Quantum Max Cut on a graph with 7 vertices and 11 edges

On 7 qubits, hᵢⱼ = (1 − SWAPᵢⱼ)/2 projects on a singlet. Bound the top eigenvalue λ of Σ hᵢⱼ over the 11 edges 1–2, 1–5, 2–3, 2–7, 3–4, 3–6, 4–5, 4–6, 4–7, 5–6, 6–7.

Bounds are rounded outwards (lower ones down, upper ones up). Percentages come from the printed bounds, and the share of λ that the matching achieves is rounded down.

Any state's score bounds λ from below. A maximum cut, {1,3,5,7} | {2,4,6}, misses 1–5, 4–6, and scores 9/2 as a product state. Singlets on the matching 2–7, 3–6, 4–5 leave 1/4 on the other edges, and score 3 + 8/4 = 5.

From above, a star of d edges has Σh ≤ (d+1)/2, so the positive parts of 2⟨h⟩ − 1 form a fractional matching. Its dual, yᵢ + yⱼ ≥ 1 with y = 1/2 on every vertex, gives λ ≤ (11 + 3.5)/2 = 7.25.

Squares of Hermitian operators are nonnegative, and expand by h² = h and {hᵢⱼ, hᵢₖ} = (hᵢⱼ + hᵢₖ − hⱼₖ)/2. Images are under the 4 symmetries generated by (4 6) and (3 7).
  (3 − 2(h₁₂ + h₁₅))² = 9 − 6(h₁₂ + h₁₅) − 2h₂₅, weight 1
  (2 − (h₁₂ + h₂₃ + h₂₇))² = 4 − 2(h₁₂ + h₂₃ + h₂₇) − 0.5(h₁₃ + h₁₇ + h₃₇), weight 3
  (2 − (h₂₃ + h₃₄ + h₃₆))² = 4 − 2(h₂₃ + h₃₄ + h₃₆) − 0.5(h₂₄ + h₂₆ + h₄₆), weight 3, 2 images
  (2 − (h₃₄ + h₄₅ + h₄₆ + h₄₇))² = 4 − 1.5(h₃₄ + h₄₅ + h₄₆ + h₄₇) − 0.5(h₃₅ + h₃₆ + h₃₇ + h₅₆ + h₅₇ + h₆₇), weight 3, 2 images
  (2 − (h₁₅ + h₄₅ + h₅₆))² = 4 − 2(h₁₅ + h₄₅ + h₅₆) − 0.5(h₁₄ + h₁₆ + h₄₆), weight 3
The weighted sum is ≥ 0, with constant 9 + 3×4 + 2×3×4 + 2×3×4 + 3×4 = 81. Dropping non-edges, each coefficient of −h should reach 12:
  1–2: 6 + 3×2 = 12
  1–5: 6 + 3×2 = 12
  2–3, 2–7: 2×3×2 = 12
  3–4, 3–6, 4–7, 6–7: 3×2 + 3×1.5 + 3×0.5 = 12
  4–5, 5–6: 3×1.5 + 3×0.5 + 3×2 = 12
  4–6: 3×3×0.5 + 2×3×1.5 = 13.5
So λ ≤ 81/12 = 6.75.

Diagonalization certifies 6.08113 ≤ λ ≤ 6.08114. Measured from the lower end, the stars are 19% off and these squares 11%. At level k of a hierarchy, a semidefinite program finds the best sum of squares of degree-k polynomials in Paulis or swaps:
  Pauli level 1 (12 moments): λ ≤ 8.4261, 39% off
  swap level 1 (53 moments): λ ≤ 6.2373, 2.6% off
  Pauli level 2 (53 moments): λ ≤ 6.1388, 0.95% off
  swap level 2 (89 moments, 0.4 s): λ ≤ 6.08114, <0.001% off

Uncertified ⟨h⟩ at swap level 1 (in brackets, the top eigenstate), for one edge of each symmetry class: 0.55 (0.43) on 1–2, 0.58 (0.43) on 1–5, 0.65 (0.70) on 2–3, 0.62 (0.60) on 3–4, 0.62 (0.70) on 4–5, 0.07 (0.00) on 4–6. The relaxation puts 7.729 on the 21 pairs within {1…7}, where a total spin ≥ 1/2 allows (7 − 1)(7 + 3)/8 = 7.5. That constraint alone gives 6.1072, closing 83% of the gap.

Total spin 7/2 scores 0. For each lower total spin S, the top eigenvalue, and its bound from swap level 1 with ⟨hS²⟩ = S(S+1)⟨h⟩ imposed:
  S = 5/2, irrep [6,1], dimension 7 − 1 = 6: x/2 ≈ 2.866, where x² − 8x + 13 = 0; bound 2.867
  S = 3/2, irrep [5,2], dimension 21 − 7 = 14: x/2 ≈ 4.865, where x⁴ − 26x³ + 242x² − 950x + 1320 = 0; bound 4.913
  S = 1/2, irrep [4,3], dimension 35 − 21 = 14: x/2 ≈ 6.081, where x² − 18x + 71 = 0; bound 6.106
Only S = 1/2 has a bound reaching λ.

By the printed squares alone, the matching achieves 5/6.75 ≥ 74.0% of λ.